# Finding the square that refutes an approximate density matrix: 4 electrons in 3 orbitals of the molecule FC=S with its F–C bond stretched to 2.05 Å

The molecule CHFS (SMILES FC=S), with its F–C bond stretched from 1.33 to 2.05 Å. Bond lengths in Å: C–S 1.60. We keep 4 electrons in 3 localized RHF/6-31G orbitals, and freeze the other 28. Filled in the mean field: 1 = σ(F–C), 2 = p(S). Empty: 3 = σ*(F–C–S).

H = Σ h_pq E_pq + ½ Σ (pq|rs) (E_pq E_rs − δ_qr E_ps), where E_pq = a†_p↑ a_q↑ + a†_p↓ a_q↓. It is defined by these rounded integrals, in millihartree, with h_pq = h_qp and (pq|rs) = (qp|rs) = (rs|pq). Any others are zero.
h11 = −1634, h22 = −1339, h33 = −1260, h12 = −48, h13 = −57, h23 = 73
(11|11) = 652, (11|22) = 222, (11|33) = 478, (22|22) = 444, (22|33) = 302, (33|33) = 508
(12|12) = 14, (13|13) = 164, (23|23) = 55
(11|12) = −22, (11|13) = 144, (11|23) = −85, (22|12) = 6, (22|13) = −49, (22|23) = 54, (33|12) = 20, (33|13) = −22, (33|23) = −78
(12|13) = −43, (12|23) = −11, (13|23) = 3

Proved bounds are rounded outwards. Means, estimates and other approximate numbers below are rounded one at a time, so a list of them can miss its exact total in the last digit, and one that shows as zero may just be small.

Several common approximations to the lowest energy E of 4 electrons aren't the energy of any state, so they can fall below E. When one does, its one- and two-electron density matrices must give a negative mean to some operator that is really nonnegative. The aim is to find a simple one, a square |A|² = A†A, since the same squares are what a rigorous lower bound would need.

## A trial state

H is small enough to diagonalize numerically, so we use the ground state and its energy to choose a short trial state, allowing up to six configurations and 20 determinants in all. For an upper bound, mix these configurations, where |↑2↓⟩ means a†_1↑ a†_2↑ a†_2↓ a†_3↓ acting on the vacuum, and so on:
φ1 = |220⟩
φ2 = |022⟩
φ3 = |↑2↓⟩ − |↓2↑⟩
φ4 = |202⟩
The determinant |220⟩ has the energy −2·1634 − 2·1339 + 652 + 444 + 4·222 − 2·14 = −3990. By the Slater–Condon rules, the lower triangle of ⟨φi|H + 3990|φj⟩ is
φ1: 0
φ2: 164, 842
φ3: 0, −332, 966
φ4: 55, 14, 22, 946
Take ψ = 100 φ1 − 21 φ2 − 7 φ3 − 5 φ4. Then ⟨ψ|H + 3990|ψ⟩ = −394622 and ⟨ψ|ψ⟩ = 10564, so E ≤ −3990 − 394622/10564 ≤ −4027.3.

## Three approximations

For each excited configuration φk, let v be its matrix element with φ1, d its diagonal element in the matrix above, and s = ⟨φk|φk⟩. Second-order (Epstein–Nesbet) perturbation theory gives it the amplitude −v/d and lowers the energy by v²/d. Treating the excitations as independent solves each 2 × 2 problem with φ1 exactly, which lowers the energy by √((d/2s)² + v²/s) − d/2s. The coupled electron pair approximation CEPA(0) keeps the couplings between the excitations, and solves Σ_l K_kl t_l = −v_k, with K the excited configurations' block of the matrix above. Each excitation then lowers the energy by −v t. We confine all three methods to these configurations, which we picked from the single and double excitations of φ1 in the ground state.

| configuration | v | d | s | second order | independent | CEPA(0) t | −v t |
| --- | --- | --- | --- | --- | --- | --- | --- |
| φ2 | 164 | 842 | 1 | 31.9 | 30.8 | −0.224 | 36.7 |
| φ3 | 0 | 966 | 2 | 0.0 | 0.0 | −0.076 | 0.0 |
| φ4 | 55 | 946 | 1 | 3.2 | 3.2 | −0.053 | 2.9 |

The energies are about −4025.1 from second-order perturbation theory, −4024.0 from independent excitations and −4029.6 from CEPA(0). Diagonalizing gives E ≈ −4027.6 (computed, not proved), so one of them is too low. Consider CEPA(0).

## Its density matrices

The linear equations make ⟨u|H − E₁|u⟩ stationary, for u = φ1 + Σ t φ and E₁ the energy of φ1, and its value is then Σ v t. So the method's energy is Σ w ⟨u|H|u⟩ for these unnormalized vectors u and weights w, with the amplitudes rounded:
u1 = φ1 − 0.224 φ2 − 0.076 φ3 − 0.053 φ4, with w = 1
u2 = φ1, with w = −0.064537
The last weight makes Σ w ⟨u|u⟩ = 1. With these rounded amplitudes, taking the means of all one- and two-electron operators by the same rule gives the energy −4029.6 and the occupations (1.888, 1.994, 0.118), after rounding. Only φ1 has a negative weight. So a square can be negative only if it is smaller on u1 than on φ1, for their lengths.

## The search

Let P_pp = a_p↓ a_p↑ and P_pq = a_q↓ a_p↑ + a_p↓ a_q↑ remove singlet pairs, let R_pq = (√2 a_q↑ a_p↑, a_q↓ a_p↑ + a_q↑ a_p↓, √2 a_q↓ a_p↓) remove a triplet pair, and let S_pq = ½ a_p† σ a_q, with σ the Pauli matrices. Write P12 for P_pq with p = 1 and q = 2, and so on, and sum a vector's square over its components. Squares of the P and R make up the D condition, those of their adjoints the Q condition, and those of the E and S the G condition. In each of the six types P, R, P†, R†, E and S, start from an operator A that annihilates φ1, and an operator B that takes φ1, or another configuration, to the same place as A takes an excited configuration. The mean of |A + cB|² is least at c = −⟨A†B⟩/⟨B†B⟩, where it is ⟨A†A⟩ − ⟨A†B⟩²/⟨B†B⟩. To find such pairs, compute these means for every A that annihilates φ1 and every B of its type that doesn't, apart from the E_pp and S_pp.

Of the 14 pairs with |⟨A†B⟩| > 0.02 and ⟨B†B⟩ > 0.1, the table has the eight with the largest ⟨A†B⟩²/⟨B†B⟩, taking at most two of each type.

| A | B | ⟨A†A⟩ | ⟨A†B⟩ | ⟨B†B⟩ | least mean |
| --- | --- | --- | --- | --- | --- |
| P13 | P11 | 0.0287 | −0.1520 | 0.9383 | 0.0041 |
| P33 | P11 | 0.0530 | −0.2240 | 0.9383 | −0.0005 |
| R23 | R12 | 0.3357 | 0.3539 | 5.6474 | 0.3135 |
| P11† | P33† | 0.05018 | −0.22400 | 0.93546 | −0.0035 |
| P13† | P33† | 0.0231 | 0.1520 | 0.9355 | −0.0016 |
| E12 | E32 | 0.1119 | 0.1180 | 1.8825 | 0.1045 |
| E13 | E31 | 0.1235 | −0.4480 | 1.8940 | 0.0175 |
| S13 | S31 | 0.0753 | 0.3360 | 1.4032 | −0.0052 |

An operator can take part in several excitations, and then it needs a partner for each. So in each type, take up to ten operators from the leading pairs, and try every set of two to four of them that has an A and a B and is connected by means above 0.02 in size. The best set is the one whose matrix of means ⟨X†Y⟩ has the lowest eigenvalue, after a penalty for each extra operator. Of the 24 sets tried, here is the best in each type, unless it has only two operators, with the lower triangle of its matrix of means.

For removing a singlet pair:
P33: 0.0530
P13: 0.0340, 0.0287
P11: −0.2240, −0.1520, 0.9383
P22: −0.0530, −0.0081, 0.0119, 0.9972
Before rounding, its lowest eigenvalue is about −0.0036.

For adding a singlet pair:
P11†: 0.0502
P13†: −0.0340, 0.0231
P33†: −0.2240, 0.1520, 0.9355
Before rounding, its lowest eigenvalue is about −0.0047.

## A negative square

Among the best sets of each type, the most negative eigenvalue is about −0.0049, and comes from moving an electron with a spin matrix. Rounding its eigenvector gives the square
|S13 − 0.24 S31|²
Its matrix elements ⟨u|·|u⟩ in u1 and u2 are about 0.000384 and 0.086400. With their weights these add up to about −0.00519, and exact arithmetic confirms that the sum is negative. In ψ, which is a real state, the same square has the mean 0.00128.

## Result

So it is proved that no state, pure or mixed, has these density matrices: they break the G condition. The lowest eigenvalues of the whole D, Q and G matrices, in these operators, are about −0.0036, −0.0048 and −0.0080. Imposing all three conditions and minimizing gives a lower bound of about −4027.6 (computed, not proved), which rules out the approximate energy too, by 2.0.

# The same method for 4 electrons in 3 orbitals of the molecule FC=S with its F–C bond stretched to 2.90 Å

The molecule CHFS (SMILES FC=S), with its F–C bond stretched from 1.33 to 2.90 Å. Bond lengths in Å: C–S 1.60. We keep 4 electrons in 3 localized RHF/6-31G orbitals, and freeze the other 28. Filled in the mean field: 1 = σ(F–C), 2 = π(C–S). Empty: 3 = σ*(F–C–S).

H = Σ h_pq E_pq + ½ Σ (pq|rs) (E_pq E_rs − δ_qr E_ps), where E_pq = a†_p↑ a_q↑ + a†_p↓ a_q↓. It is defined by these rounded integrals, in millihartree, with h_pq = h_qp and (pq|rs) = (qp|rs) = (rs|pq). Any others are zero.
h11 = −1348, h22 = −1329, h33 = −1154, h12 = −40, h13 = −54, h23 = 59
(11|11) = 613, (11|22) = 200, (11|33) = 338, (22|22) = 419, (22|33) = 349, (33|33) = 429
(12|12) = 21, (13|13) = 138, (23|23) = 95
(11|12) = −22, (11|13) = 172, (11|23) = −68, (22|12) = 9, (22|13) = −76, (22|23) = 37, (33|12) = 34, (33|13) = −46, (33|23) = −69
(12|13) = −39, (12|23) = −33, (13|23) = 11

Several common approximations to the lowest energy E of 4 electrons aren't the energy of any state, so they can fall below E.

## A trial state

H is small enough to diagonalize numerically, so we use the ground state and its energy to choose a short trial state, allowing up to six configurations and 20 determinants in all. For an upper bound, mix these configurations, where |↑2↓⟩ means a†_1↑ a†_2↑ a†_2↓ a†_3↓ acting on the vacuum, and so on:
φ1 = |220⟩
φ2 = |022⟩
φ3 = |↑2↓⟩ − |↓2↑⟩
φ4 = |202⟩
φ5 = |↑↓2⟩ − |↓↑2⟩
φ6 = |2↑↓⟩ − |2↓↑⟩
The determinant |220⟩ has the energy −2·1348 − 2·1329 + 613 + 419 + 4·200 − 2·21 = −3564. By the Slater–Condon rules, the lower triangle of ⟨φi|H + 3564|φj⟩ is
φ1: 0
φ2: 138, 652
φ3: −2, −438, 562
φ4: 95, 21, 66, 678
φ5: −22, 52, −74, −10, 740
φ6: −2, 78, 82, −214, −124, 718
Take ψ = 50 φ1 − 16 φ2 − 10 φ3 − 5 φ4 + 2 φ5 + 2 φ6. Then ⟨ψ|H + 3564|ψ⟩ = −160558 and ⟨ψ|ψ⟩ = 2997, so E ≤ −3564 − 160558/2997 ≤ −3617.5.

## Three approximations

| configuration | v | d | s | second order | independent | CEPA(0) t | −v t |
| --- | --- | --- | --- | --- | --- | --- | --- |
| φ2 | 138 | 652 | 1 | 29.21 | 28.01 | −0.460 | 63.48 |
| φ3 | −2 | 562 | 2 | 0.01 | 0.01 | −0.354 | −0.71 |
| φ4 | 95 | 678 | 1 | 13.31 | 13.06 | −0.0655 | 6.22 |
| φ5 | −22 | 740 | 2 | 0.65 | 0.65 | 0.039 | 0.86 |
| φ6 | −2 | 718 | 2 | 0.01 | 0.01 | 0.080 | 0.16 |

The energies are about −3607.2 from second-order perturbation theory, −3605.7 from independent excitations and −3634.0 from CEPA(0). Diagonalizing gives E ≈ −3617.7 (computed, not proved), so one of them is too low. Consider CEPA(0).

## Its density matrices

The linear equations make ⟨u|H − E₁|u⟩ stationary, for u = φ1 + Σ t φ and E₁ the energy of φ1, and its value is then Σ v t. So the method's energy is Σ w ⟨u|H|u⟩ for these unnormalized vectors u and weights w, with the amplitudes rounded:
u1 = φ1 − 0.46 φ2 − 0.354 φ3 − 0.065 φ4 + 0.039 φ5 + 0.08 φ6, with w = 1
u2 = φ1, with w = −0.482299
With these rounded amplitudes, taking the means of all one- and two-electron operators by the same rule gives the energy −3634.0 and the occupations (1.323, 1.976, 0.701), after rounding. Only φ1 has a negative weight. So a square can be negative only if it is smaller on u1 than on φ1, for their lengths.

## The search

Of the 32 pairs with |⟨A†B⟩| > 0.02 and ⟨B†B⟩ > 0.1, the table has the eight with the largest ⟨A†B⟩²/⟨B†B⟩, taking at most two of each type.

| A | B | ⟨A†A⟩ | ⟨A†B⟩ | ⟨B†B⟩ | least mean |
| --- | --- | --- | --- | --- | --- |
| P13 | P11 | 0.52556 | −0.71424 | 0.53473 | −0.4285 |
| P33 | P11 | 0.2189 | −0.4600 | 0.5347 | −0.1768 |
| R23 | R12 | 2.0306 | 1.1657 | 3.8965 | 1.6819 |
| P11† | P33† | 0.2116 | −0.4600 | 0.5177 | −0.1971 |
| P13† | P33† | 0.5013 | 0.7080 | 0.5177 | −0.4670 |
| E12 | E32 | 0.6799 | 0.3948 | 1.3116 | 0.5611 |
| E13 | E31 | 0.9275 | −0.9200 | 1.5495 | 0.3813 |
| S13 | S31 | 0.3197 | 0.6900 | 0.7862 | −0.2859 |

Of the 146 sets tried, here is the best in each type, unless it has only two operators, with the lower triangle of its matrix of means.

For removing a triplet pair:
R13: 0.0729
R23: 0.0471, 2.0306
R12: 0.5316, 1.1657, 3.8965
Before rounding, its lowest eigenvalue is about −0.0069.

For moving an electron:
E13: 0.9275
E23: −0.0723, 0.0371
E31: −0.9200, −0.0780, 1.5495
E32: −0.0780, −0.1300, −0.0566, 1.3116
Before rounding, its lowest eigenvalue is about −0.0216.

## A negative square

Among the best sets of each type, the most negative eigenvalue is about −0.1986, and comes from adding a singlet pair. Rounding its eigenvector gives the square
|P13† − 0.99 P33†|²
Its matrix elements ⟨u|·|u⟩ in u1 and u2 are about 0.07952 and 0.98010. With their weights these add up to about −0.39318, and exact arithmetic confirms that the sum is negative. In ψ, which is a real state, the same square has the mean 0.29037.

## Result

So it is proved that no state, pure or mixed, has these density matrices: they break the Q condition. The lowest eigenvalues of the whole D, Q and G matrices, in these operators, are about −0.2301, −0.2398 and −0.4489. Imposing all three conditions and minimizing gives a lower bound of about −3617.7 (computed, not proved), which rules out the approximate energy too, by 16.3.

# The same method for the π electrons of carbonyl fluoride

Carbonyl fluoride (CF₂O, SMILES O=C(F)F, with its heavy atoms numbered from the left). Bond lengths in Å: O–C 1.16. We keep 6 electrons in 4 delocalized RHF/6-31G orbitals, named by their main parts, and freeze the other 26. Filled in the mean field: 1 = p(O) + p(C) + p(F3) + p(F4), 2 = p(F3) − p(F4), 3 = p(O) + p(C) − p(F3) − p(F4). Empty: 4 = p(O) − p(C).

H = Σ h_pq E_pq + ½ Σ (pq|rs) (E_pq E_rs − δ_qr E_ps), where E_pq = a†_p↑ a_q↑ + a†_p↓ a_q↓. It is defined by these rounded integrals, in units of 10 millihartree, with h_pq = h_qp and (pq|rs) = (qp|rs) = (rs|pq). Any others are zero.
h11 = −269, h22 = −264, h33 = −232, h44 = −208, h13 = 8, h14 = 3, h34 = 13
(11|11) = 46, (11|22) = 50, (11|33) = 36, (11|44) = 41, (22|22) = 58, (22|33) = 33, (22|44) = 35, (33|33) = 52, (33|44) = 49, (44|44) = 55
(12|12) = 23, (13|13) = 9, (14|14) = 6, (23|23) = 8, (24|24) = 4, (34|34) = 14
(11|13) = −6, (11|34) = −7, (22|13) = −12, (22|14) = 4, (22|34) = −9, (33|13) = 8, (33|14) = 1, (33|34) = 10, (44|13) = 8, (44|14) = −5, (44|34) = 1
(12|23) = −13, (12|24) = 9, (13|14) = −3, (13|34) = 6, (14|34) = 4, (23|24) = −5

Several common approximations to the lowest energy E of 6 electrons aren't the energy of any state, so they can fall below E.

## A trial state

H is small enough to diagonalize numerically, so we use the ground state and its energy to choose a short trial state, allowing up to six configurations and 20 determinants in all. For an upper bound, mix these configurations, where |↑2↓2⟩ means a†_1↑ a†_2↑ a†_2↓ a†_3↓ a†_4↑ a†_4↓ acting on the vacuum, and so on:
φ1 = |2220⟩
φ2 = |2202⟩
φ3 = |↑2↓2⟩ − |↓2↑2⟩
φ4 = |0222⟩
φ5 = |2022⟩
φ6 = |↑22↓⟩ − |↓22↑⟩
The determinant |2220⟩ has the energy −2·269 − 2·264 − 2·232 + 46 + 58 + 52 + 4·50 + 4·36 + 4·33 − 2·23 − 2·9 − 2·8 = −978. By the Slater–Condon rules, the lower triangle of ⟨φi|H + 978|φj⟩ is
φ1: 0
φ2: 14, 93
φ3: −8, 6, 236
φ4: 6, 9, 34, 151
φ5: 4, 8, 26, 23, 159
φ6: −4, −12, −20, −14, −18, 144
Take ψ = 100 φ1 − 14 φ2 + 5 φ3 − 4 φ4 − 2 φ5 + 2 φ6. Then ⟨ψ|H + 978|ψ⟩ = −27700 and ⟨ψ|ψ⟩ = 10274, so E ≤ −978 − 27700/10274 ≤ −980.69.

## Three approximations

| configuration | v | d | s | second order | independent | CEPA(0) t | −v t |
| --- | --- | --- | --- | --- | --- | --- | --- |
| φ2 | 14 | 93 | 1 | 2.108 | 2.062 | −0.1463 | 2.048 |
| φ3 | −8 | 236 | 2 | 0.271 | 0.271 | 0.04634 | 0.371 |
| φ4 | 6 | 151 | 1 | 0.238 | 0.238 | −0.0372 | 0.223 |
| φ5 | 4 | 159 | 1 | 0.101 | 0.101 | −0.0182 | 0.073 |
| φ6 | −4 | 144 | 2 | 0.111 | 0.111 | 0.01614 | 0.065 |

The energies are about −980.83 from second-order perturbation theory, −980.78 from independent excitations and −980.78 from CEPA(0). Diagonalizing gives E ≈ −980.73 (computed, not proved), so all three are too low. Consider second-order perturbation theory.

## Its density matrices

For u = φ1 + t φk, and E₁ the energy of φ1, ⟨u|H − E₁|u⟩ is 2tv + t²d, which is −v²/d at t = −v/d. So the method's energy is Σ w ⟨u|H|u⟩ for these unnormalized vectors u and weights w, with the amplitudes rounded:
u1 = φ1 − 0.151 φ2, with w = 1
u2 = φ1 + 0.034 φ3, with w = 1
u3 = φ1 − 0.04 φ4, with w = 1
u4 = φ1 − 0.025 φ5, with w = 1
u5 = φ1 + 0.028 φ6, with w = 1
u6 = φ1, with w = −4.028906
With these rounded amplitudes, taking the means of all one- and two-electron operators by the same rule gives the energy −980.83 and the occupations (1.993, 1.999, 1.952, 0.056), after rounding. Only φ1 has a negative weight. So a square can be negative only if it is smaller on the other vectors, taken together, than on φ1, for their lengths.

## The search

Of the 28 pairs with |⟨A†B⟩| > 0.02 and ⟨B†B⟩ > 0.1, the table has the eight with the largest ⟨A†B⟩²/⟨B†B⟩, taking at most two of each type.

| A | B | ⟨A†A⟩ | ⟨A†B⟩ | ⟨B†B⟩ | least mean |
| --- | --- | --- | --- | --- | --- |
| P44 | P33 | 0.0273 | −0.1510 | 0.9749 | 0.0039 |
| R24 | R12 | 0.1650 | −0.1680 | 5.9750 | 0.1603 |
| R34 | R13 | 0.0250 | −0.1680 | 5.8350 | 0.0202 |
| P13† | P44† | 0.00462 | −0.06800 | 0.97109 | −0.0001 |
| P33† | P44† | 0.0228 | −0.1510 | 0.9711 | −0.0007 |
| E14 | E41 | 0.00865 | −0.08000 | 1.94532 | 0.0054 |
| E34 | E43 | 0.0479 | −0.3020 | 1.9438 | 0.0010 |
| S34 | S43 | 0.0359 | 0.2265 | 1.4578 | 0.0007 |

Of the 88 sets tried, here is the best in each type, unless it has only two operators, with the lower triangle of its matrix of means.

For removing a singlet pair:
P44: 0.0273
P11: −0.0400, 0.9945
P33: −0.1510, 0.0000, 0.9749
P13: −0.0680, 0.0000, 0.0000, 1.9496
Before rounding, its lowest eigenvalue is about 0.0000.

For adding a singlet pair:
P33†: 0.0228
P13†: 0.0000, 0.0046
P14†: 0.0000, 0.0000, 0.0031
P44†: −0.1510, −0.0680, −0.0560, 0.9711
Before rounding, its lowest eigenvalue is about −0.0157.

For moving an electron:
E14: 0.0086
E34: 0.0000, 0.0479
E41: −0.0800, −0.0680, 1.9453
E43: −0.0680, −0.3020, 0.0000, 1.9438
Before rounding, its lowest eigenvalue is about −0.0125.

For moving an electron with a spin matrix:
S14: 0.0041
S34: 0.0000, 0.0359
S41: 0.0600, 0.0510, 1.4566
S43: 0.0510, 0.2265, 0.0000, 1.4578
Before rounding, its lowest eigenvalue is about −0.0104.

## A negative square

Among the best sets of each type, the most negative eigenvalue is about −0.0157, and comes from adding a singlet pair. Rounding its eigenvector gives the square
|P33† + 0.85 P13† + 0.76 P14† + 0.25 P44†|²
Its matrix elements ⟨u|·|u⟩ in u1, u2, u3, u4, u5 and u6 are about 0.009801, 0.036941, 0.062500, 0.062500, 0.043031 and 0.062500. With their weights these add up to about −0.03703, and exact arithmetic confirms that the sum is negative. In ψ, which is a real state, the same square has the mean 0.00003.

## Result

So it is proved that no state, pure or mixed, has these density matrices: they break the Q condition. The lowest eigenvalues of the whole D, Q and G matrices, in these operators, are about −0.0012, −0.0191 and −0.0168. Imposing all three conditions and minimizing gives a lower bound of about −980.73 (computed, not proved), which rules out the approximate energy too, by 0.10.

# The same method for the π electrons of carbonyl fluoride with its O–C bond stretched to 1.35 Å

Carbonyl fluoride (CF₂O, SMILES O=C(F)F, with its heavy atoms numbered from the left), with its O–C bond stretched from 1.16 to 1.35 Å. We keep 6 electrons in 4 delocalized RHF/6-31G orbitals, named by their main parts, and freeze the other 26. Filled in the mean field: 1 = p(C) + p(F3) + p(F4), 2 = p(F3) − p(F4), 3 = p(O) + p(C). Empty: 4 = p(O) − p(C).

H = Σ h_pq E_pq + ½ Σ (pq|rs) (E_pq E_rs − δ_qr E_ps), where E_pq = a†_p↑ a_q↑ + a†_p↓ a_q↓. It is defined by these rounded integrals, in units of 10 millihartree, with h_pq = h_qp and (pq|rs) = (qp|rs) = (rs|pq). Any others are zero.
h11 = −267, h22 = −262, h33 = −216, h44 = −208, h13 = 7, h34 = 13
(11|11) = 50, (11|22) = 53, (11|33) = 30, (11|44) = 39, (22|22) = 58, (22|33) = 27, (22|44) = 35, (33|33) = 56, (33|44) = 46, (44|44) = 53
(12|12) = 27, (13|13) = 5, (14|14) = 6, (23|23) = 4, (24|24) = 4, (34|34) = 14
(11|13) = −6, (11|14) = 3, (11|34) = −8, (22|13) = −9, (22|14) = 6, (22|34) = −8, (33|13) = 7, (33|14) = −1, (33|34) = 12, (44|13) = 5, (44|14) = −6, (44|34) = −2
(12|23) = −10, (12|24) = 10, (13|14) = −4, (13|34) = 4, (14|34) = 3, (23|24) = −4

Several common approximations to the lowest energy E of 6 electrons aren't the energy of any state, so they can fall below E.

## A trial state

H is small enough to diagonalize numerically, so we use the ground state and its energy to choose a short trial state, allowing up to six configurations and 20 determinants in all. For an upper bound, mix these configurations, where |22↑↓⟩ means a†_1↑ a†_1↓ a†_2↑ a†_2↓ a†_3↑ a†_4↓ acting on the vacuum, and so on:
φ1 = |2220⟩
φ2 = |2202⟩
φ3 = |22↑↓⟩ − |22↓↑⟩
φ4 = |↑2↓2⟩ − |↓2↑2⟩
φ5 = |0222⟩
The determinant |2220⟩ has the energy −2·267 − 2·262 − 2·216 + 50 + 58 + 56 + 4·53 + 4·30 + 4·27 − 2·27 − 2·5 − 2·4 = −958. By the Slater–Condon rules, the lower triangle of ⟨φi|H + 958|φj⟩ is
φ1: 0
φ2: 14, 79
φ3: 2, −26, 90
φ4: −6, 0, 20, 184
φ5: 6, 5, 8, 26, 141
Take ψ = 50 φ1 − 10 φ2 − 4 φ3 + 2 φ4 − 2 φ5. Then ⟨ψ|H + 958|ψ⟩ = −8840 and ⟨ψ|ψ⟩ = 2644, so E ≤ −958 − 8840/2644 ≤ −961.34.

## Three approximations

| configuration | v | d | s | second order | independent | CEPA(0) t | −v t |
| --- | --- | --- | --- | --- | --- | --- | --- |
| φ2 | 14 | 79 | 1 | 2.48 | 2.41 | −0.2038 | 2.85 |
| φ3 | 2 | 90 | 2 | 0.04 | 0.04 | −0.088 | 0.18 |
| φ4 | −6 | 184 | 2 | 0.20 | 0.20 | 0.048 | 0.29 |
| φ5 | 6 | 141 | 1 | 0.26 | 0.25 | −0.039 | 0.23 |

The energies are about −960.98 from second-order perturbation theory, −960.90 from independent excitations and −961.55 from CEPA(0). Diagonalizing gives E ≈ −961.40 (computed, not proved), so one of them is too low. Consider CEPA(0).

## Its density matrices

The linear equations make ⟨u|H − E₁|u⟩ stationary, for u = φ1 + Σ t φ and E₁ the energy of φ1, and its value is then Σ v t. So the method's energy is Σ w ⟨u|H|u⟩ for these unnormalized vectors u and weights w, with the amplitudes rounded:
u1 = φ1 − 0.204 φ2 − 0.088 φ3 + 0.048 φ4 − 0.039 φ5, with w = 1
u2 = φ1, with w = −0.063233
With these rounded amplitudes, taking the means of all one- and two-electron operators by the same rule gives the energy −961.55 and the occupations (1.992, 2.000, 1.897, 0.111), after rounding. Only φ1 has a negative weight. So a square can be negative only if it is smaller on u1 than on φ1, for their lengths.

## The search

Of the 26 pairs with |⟨A†B⟩| > 0.02 and ⟨B†B⟩ > 0.1, the table has the eight with the largest ⟨A†B⟩²/⟨B†B⟩, taking at most two of each type.

| A | B | ⟨A†A⟩ | ⟨A†B⟩ | ⟨B†B⟩ | least mean |
| --- | --- | --- | --- | --- | --- |
| P34 | P33 | 0.0386 | −0.1760 | 0.9383 | 0.0056 |
| P44 | P33 | 0.04774 | −0.20400 | 0.93829 | 0.0034 |
| R14 | R13 | 0.3100 | −0.4203 | 5.6671 | 0.2788 |
| R24 | R23 | 0.3329 | −0.4203 | 5.6900 | 0.3019 |
| P33† | P44† | 0.0416 | −0.2040 | 0.9368 | −0.0028 |
| P34† | P44† | 0.0310 | 0.1760 | 0.9368 | −0.0021 |
| E34 | E43 | 0.1188 | −0.4080 | 1.9045 | 0.0314 |
| S34 | S43 | 0.06588 | 0.30600 | 1.40515 | −0.0008 |

Of the 77 sets tried, here is the best in each type, unless it has only two operators, with the lower triangle of its matrix of means.

For removing a singlet pair:
P44: 0.0477
P11: −0.0390, 0.9939
P33: −0.2040, 0.0080, 0.9383
P13: −0.0960, −0.0196, −0.0037, 1.8982
Before rounding, its lowest eigenvalue is about −0.0029.

For removing a triplet pair:
R14: 0.3100
R34: −0.0700, 0.0229
R13: −0.4203, −0.0253, 5.6671
Before rounding, its lowest eigenvalue is about 0.0040.

For adding a singlet pair:
P33†: 0.0416
P34†: −0.0359, 0.0310
P44†: −0.2040, 0.1760, 0.9368
Before rounding, its lowest eigenvalue is about −0.0045.

For moving an electron:
E14: 0.0076
E41: −0.0780, 1.8890
E43: −0.0960, 0.0000, 1.9045
Before rounding, its lowest eigenvalue is about −0.0004.

For moving an electron with a spin matrix:
S34: 0.0659
S41: 0.0720, 1.4168
S43: 0.3060, 0.0000, 1.4052
Before rounding, its lowest eigenvalue is about −0.0042.

## A negative square

Among the best sets of each type, the most negative eigenvalue is about −0.0045, and comes from adding a singlet pair. Rounding its eigenvector gives the square
|P33† − 0.86 P34† + 0.38 P44†|²
Its matrix elements ⟨u|·|u⟩ in u1 and u2 are about 0.00061 and 0.14440. With their weights these add up to about −0.00852, and exact arithmetic confirms that the sum is negative. In ψ, which is a real state, the same square has the mean 0.00170.

## Result

So it is proved that no state, pure or mixed, has these density matrices: they break the Q condition. The lowest eigenvalues of the whole D, Q and G matrices, in these operators, are about −0.0043, −0.0051 and −0.0079. Imposing all three conditions and minimizing gives a lower bound of about −961.40 (computed, not proved), which rules out the approximate energy too, by 0.15.

# The same method for the π electrons of carbonyl fluoride with its O–C bond stretched to 2.65 Å

Carbonyl fluoride (CF₂O, SMILES O=C(F)F, with its heavy atoms numbered from the left), with its O–C bond stretched from 1.16 to 2.65 Å. We keep 6 electrons in 4 delocalized RHF/6-31G orbitals, named by their main parts, and freeze the other 26. Filled in the mean field: 1 = p(F3) + p(F4), 2 = p(F3) − p(F4), 3 = p(O). Empty: 4 = p(C).

H = Σ h_pq E_pq + ½ Σ (pq|rs) (E_pq E_rs − δ_qr E_ps), where E_pq = a†_p↑ a_q↑ + a†_p↓ a_q↓. It is defined by these rounded integrals, in units of 10 millihartree, with h_pq = h_qp and (pq|rs) = (qp|rs) = (rs|pq). Any others are zero.
h11 = −241, h22 = −238, h33 = −195, h44 = −180, h14 = 9
(11|11) = 52, (11|22) = 54, (11|33) = 15, (11|44) = 42, (22|22) = 58, (22|33) = 15, (22|44) = 39, (33|33) = 80, (33|44) = 19, (44|44) = 58
(12|12) = 29, (14|14) = 7, (24|24) = 6
(11|14) = −6, (11|34) = 1, (22|13) = −1, (22|14) = −9, (22|34) = 1, (33|13) = 1, (33|14) = 2, (33|34) = −2, (44|14) = 7, (44|34) = 1
(12|24) = −12

Several common approximations to the lowest energy E of 6 electrons aren't the energy of any state, so they can fall below E.

## A trial state

H is small enough to diagonalize numerically, so we use the ground state and its energy to choose a short trial state, allowing up to six configurations and 20 determinants in all. For an upper bound, mix these configurations, where |22↑↓⟩ means a†_1↑ a†_1↓ a†_2↑ a†_2↓ a†_3↑ a†_4↓ acting on the vacuum, and so on:
φ1 = |2220⟩
φ2 = |0222⟩
φ3 = |22↑↓⟩ − |22↓↑⟩
φ4 = |2022⟩
The determinant |2220⟩ has the energy −2·241 − 2·238 − 2·195 + 52 + 58 + 80 + 4·54 + 4·15 + 4·15 − 2·29 = −880. By the Slater–Condon rules, the lower triangle of ⟨φi|H + 880|φj⟩ is
φ1: 0
φ2: 7, 130
φ3: 4, 0, 86
φ4: 6, 29, 0, 128
Take ψ = 50 φ1 − 2 φ2 − 2 φ3 − 2 φ4. Then ⟨ψ|H + 880|ψ⟩ = −1792 and ⟨ψ|ψ⟩ = 2516, so E ≤ −880 − 1792/2516 ≤ −880.71.

## Three approximations

| configuration | v | d | s | second order | independent | CEPA(0) t | −v t |
| --- | --- | --- | --- | --- | --- | --- | --- |
| φ2 | 7 | 130 | 1 | 0.377 | 0.376 | −0.0457 | 0.320 |
| φ3 | 4 | 86 | 2 | 0.186 | 0.185 | −0.0465 | 0.186 |
| φ4 | 6 | 128 | 1 | 0.281 | 0.281 | −0.0365 | 0.219 |

The energies are about −880.84 from second-order perturbation theory, −880.84 from independent excitations and −880.73 from CEPA(0). Diagonalizing gives E ≈ −880.72 (computed, not proved), so all three are too low. Consider second-order perturbation theory.

## Its density matrices

For u = φ1 + t φk, and E₁ the energy of φ1, ⟨u|H − E₁|u⟩ is 2tv + t²d, which is −v²/d at t = −v/d. So the method's energy is Σ w ⟨u|H|u⟩ for these unnormalized vectors u and weights w, with the amplitudes rounded:
u1 = φ1 − 0.054 φ2, with w = 1
u2 = φ1 − 0.047 φ3, with w = 1
u3 = φ1 − 0.047 φ4, with w = 1
u4 = φ1, with w = −2.009543
With these rounded amplitudes, taking the means of all one- and two-electron operators by the same rule gives the energy −880.84 and the occupations (1.994, 1.996, 1.996, 0.015), after rounding. Only φ1 has a negative weight. So a square can be negative only if it is smaller on the other vectors, taken together, than on φ1, for their lengths.

## The search

Of the 18 pairs with |⟨A†B⟩| > 0.02 and ⟨B†B⟩ > 0.1, the table has the eight with the largest ⟨A†B⟩²/⟨B†B⟩, taking at most two of each type.

| A | B | ⟨A†A⟩ | ⟨A†B⟩ | ⟨B†B⟩ | least mean |
| --- | --- | --- | --- | --- | --- |
| P14 | P13 | 0.0088 | −0.0940 | 1.9898 | 0.0044 |
| P34 | P33 | 0.0191 | −0.0940 | 0.9956 | 0.0102 |
| R14 | R13 | 0.0265 | −0.2820 | 5.9693 | 0.0132 |
| R24 | R23 | 0.0307 | −0.2820 | 5.9735 | 0.0174 |
| P34† | P44† | 0.0088 | 0.0940 | 0.9905 | −0.0001 |
| E14 | E41 | 0.00583 | −0.10800 | 1.98533 | 0.0000 |
| E24 | E42 | 0.00442 | −0.09400 | 1.98533 | 0.0000 |
| S14 | S41 | 0.0044 | 0.0810 | 1.4890 | 0.0000 |

Of the 27 sets tried, here is the best in each type, unless it has only two operators, with the lower triangle of its matrix of means.

For removing a singlet pair:
P44: 0.0051
P11: −0.0540, 0.9971
P22: −0.0470, 0.0000, 0.9978
Before rounding, its lowest eigenvalue is about 0.0000.

For adding a singlet pair:
P11†: 0.0029
P22†: 0.0000, 0.0022
P34†: 0.0000, 0.0000, 0.0088
P44†: −0.0540, −0.0470, 0.0940, 0.9905
Before rounding, its lowest eigenvalue is about −0.0081.

For moving an electron:
E14: 0.0058
E31: 0.0000, 0.0044
E41: −0.1080, 0.0940, 1.9853
Before rounding, its lowest eigenvalue is about −0.0051.

For moving an electron with a spin matrix:
S14: 0.0044
S31: 0.0000, 0.0033
S41: 0.0810, 0.0705, 1.4890
Before rounding, its lowest eigenvalue is about −0.0038.

## A negative square

Among the best sets of each type, the most negative eigenvalue is about −0.0081, and comes from adding a singlet pair. Rounding its eigenvector gives the square
|−0.88 P11† − 0.82 P22† + P34† − 0.18 P44†|²
Its matrix elements ⟨u|·|u⟩ in u1, u2, u3 and u4 are about 0.01755, 0.00740, 0.02001 and 0.03240. With their weights these add up to about −0.02015, and exact arithmetic confirms that the sum is negative. In ψ, which is a real state, the same square has the mean 0.00102.

## Result

So it is proved that no state, pure or mixed, has these density matrices: they break the Q condition. The lowest eigenvalues of the whole D, Q and G matrices, in these operators, are about 0.0000, −0.0081 and −0.0051. Imposing all three conditions and minimizing gives a lower bound of about −880.72 (computed, not proved), which rules out the approximate energy too, by 0.12.